The dipole moment μ_y of 2-phenylpyridine from density matrices under an energy cap

2-Phenylpyridine, C₁₁H₉N, has the SMILES c1ccc(-c2ccccn2)cc1, whose order numbers its heavy atoms. It is held planar, with these (y, z) in Å: C1 (−0.12, 3.50), C2 (−1.31, 2.76), C3 (−1.27, 1.37), C4 (−0.04, 0.68), C5 (−0.04, −0.81), C6 (1.15, −1.57), C7 (1.07, −2.96), C8 (−0.18, −3.57), C9 (−1.31, −2.74), N10 (−1.25, −1.41), C11 (1.14, 1.44), C12 (1.10, 2.83). Hydrogens lie on the outer bisectors, with C–H = 1.09 Å. Ĥ is the Coulomb Hamiltonian of 8 of its 12 valence π electrons (74 electrons in all are frozen) in 8 orbitals: π₃² π₄² π₅² π₆² of Hartree–Fock (RHF) in 6-31G, and the lowest 4 of the 6 virtual π combinations closest to the STO-3G space. Its rounded integrals define a finite-basis problem, not the continuum one. Energies are in mEh, with totals counted from E(RHF) = −476.065 Eh. The Fock levels are π₃ −391 (27% on C7), π₄ −374 (25% on C6), π₅ −333 (27% on C2), π₆ −299 (18% each on C1 and C4), π₇ 162 (20% on C5), π₈ 206 (31% on C9), π₉ 241 and π₁₀ 276 (21% on C1). Percentages are uncertified weights of orbitals on atoms and, below, of vectors in excitations i → a of the RHF determinant (only the largest are listed).

ψ is the lowest of 1764 ¹A′ states (in Cs), and A is the dipole moment μ_y, Σqy over all charges q, about the centre of nuclear charge (in D). Operators are projected on these states. Enclose ⟨A⟩ in ψ by semidefinite programs over the 1108 elements of the one- and two-electron density matrices, given the electron number N, the spin S and an upper bound U on the energy. Bounds are rounded outwards. Widths are taken from the printed bounds; other table entries, intermediate steps and diagnostics use unrounded values.

The one-electron matrix of A has the rounded eigenvalues −4.1, −3.71, −3.2, −3.04, 2.65, 3.31, 3.72, 3.9, and the frozen electrons add 3.07. Filling the unrounded ones from either end with 4 pairs gives A₋ = −25.1 ≤ A ≤ A₊ = 30.3. Shell by shell, RHF gives 3.0739 (frozen electrons) − 2×0.7682 (π₃) + 2×0.1102 (π₄) + 2×0.1881 (π₅) − 2×0.1915 (π₆) ≈ 1.751. Every state has ⟨O†O⟩ ≥ 0 for O ~ aa (D), a†a† (Q) and a†a (G), and ⟨O†O + OO†⟩ ≥ 0 for aaa (T1). For O ~ a†a that keep its spin and spatial symmetry, the eigenstate ψ also obeys 28 Brillouin equations ⟨[Ĥ, O]⟩ = 0 (B) and, being the lowest, stability, ⟨[O†, [Ĥ, O]]⟩ ≥ 0 (St). So ⟨A⟩ lies between the extremes of A over all density matrices that pass these tests and have ⟨Ĥ⟩ ≤ U; no gap is needed. With U = −73.05, from full CI, verified dual solutions give these intervals, whose widths are in units of 0.0498, the distance from RHF's 1.7510 to the uncertified true 1.8008:
conditions | largest block | seconds | energy ≥ | ⟨A⟩ | width
D and occupations ≤ 2 | 36 | 1.3 | −1981 | [−25.1, 30.3] | 1100
DQ | 36 | 1.9 | −891 | [−8.4, 12.8] | 430
DQG | 64 | 3.8 | −78.2 | [0.2, 3.5] | 66
DQG + B | 64 | 3.4 | −78.2 | [1.54, 2.07] | 11
DQG + T1 | 168 | 11 | −74.7 | [0.9, 2.7] | 36
DQG + T1 + B | 168 | 10 | −74.7 | [1.67, 1.93] | 5.2

B removes 84% of the DQG width. It cannot raise the energy bound, since the relaxed set is closed under orbital rotations. T1 takes the distance from that bound to U from 5.15 to 1.65, for which a square-root law predicts a width of 3.3×√(1.65/5.15) ≈ 1.9; it is 1.8. Keeping occupations between 0 and 2, DQG + B gives [1.37, 2.26] without D, [1.41, 2.24] without Q and [−3.9, 8.9] without G.

On states of this N and S, with the squares O†O sorted by O's spin, the DQG certificates read, with rounded multipliers, A − 0.2 ⪰ 0.155(U − Ĥ) + squares, whose mean in ψ includes 51% from singlet G, 26% from triplet G and 10% from singlet D; and 3.5 − A ⪰ 0.155(U − Ĥ) + squares, whose mean in ψ includes 50% from singlet G, 27% from triplet G and 9.6% from singlet D. DQG's extreme one-electron density matrices (uncertified) differ most in:
element | of A | at the minimum | in ψ | at the maximum
π₆–π₉ | 2.84 | −0.049 | 0.003 | 0.056
π₅–π₇ | 2.08 | −0.044 | −0.0001 | 0.045
π₅–π₁₀ | 2.51 | −0.043 | −0.0002 | 0.045
π₆–π₈ | 2.02 | −0.039 | 0.004 | 0.045
The minimum has |⟨[Ĥ, O]⟩| = 69 for the rotation of π₆ into π₉, and a violated doublet T1 condition, led by a(π₄) a(π₆) a(π₁₀). The maximum has |⟨[Ĥ, O]⟩| = 69 for the rotation of π₆ into π₉, and a violated doublet T1 condition, led by a(π₃) a(π₆) a(π₁₀).

Looser caps give these intervals, beside the extremes over genuine states under the same cap:
cap U | all ¹A′ states (uncertified) | DQG | DQG + B | DQG + B + St
none | – | [−25.1, 30.3] | [−13.8, 19.8] | [−6.4, 11.3]
0 (RHF) | [−4.2, 7.9] | [−4.5, 8.1] | [0.5, 3.2] | [0.5, 3.2]
−68.1 (CISD) | [0.2, 3.4] | [−0.5, 4.1] | [1.43, 2.19] | [1.43, 2.19]
−73.05 (full CI) | [1.73, 1.87] | [0.2, 3.5] | [1.54, 2.07] | [1.54, 2.07]

Under the RHF and CISD caps, DQG + B gives a narrower interval than perfect knowledge of which density matrices belong to states would. With no cap, B and St leave 32% of DQG's interval, and B alone 61%. Every interval contains the RHF value, 1.751, so the direction of the correlation shift is not decided. ⟨A⟩ is positive, as DQG is the first to prove.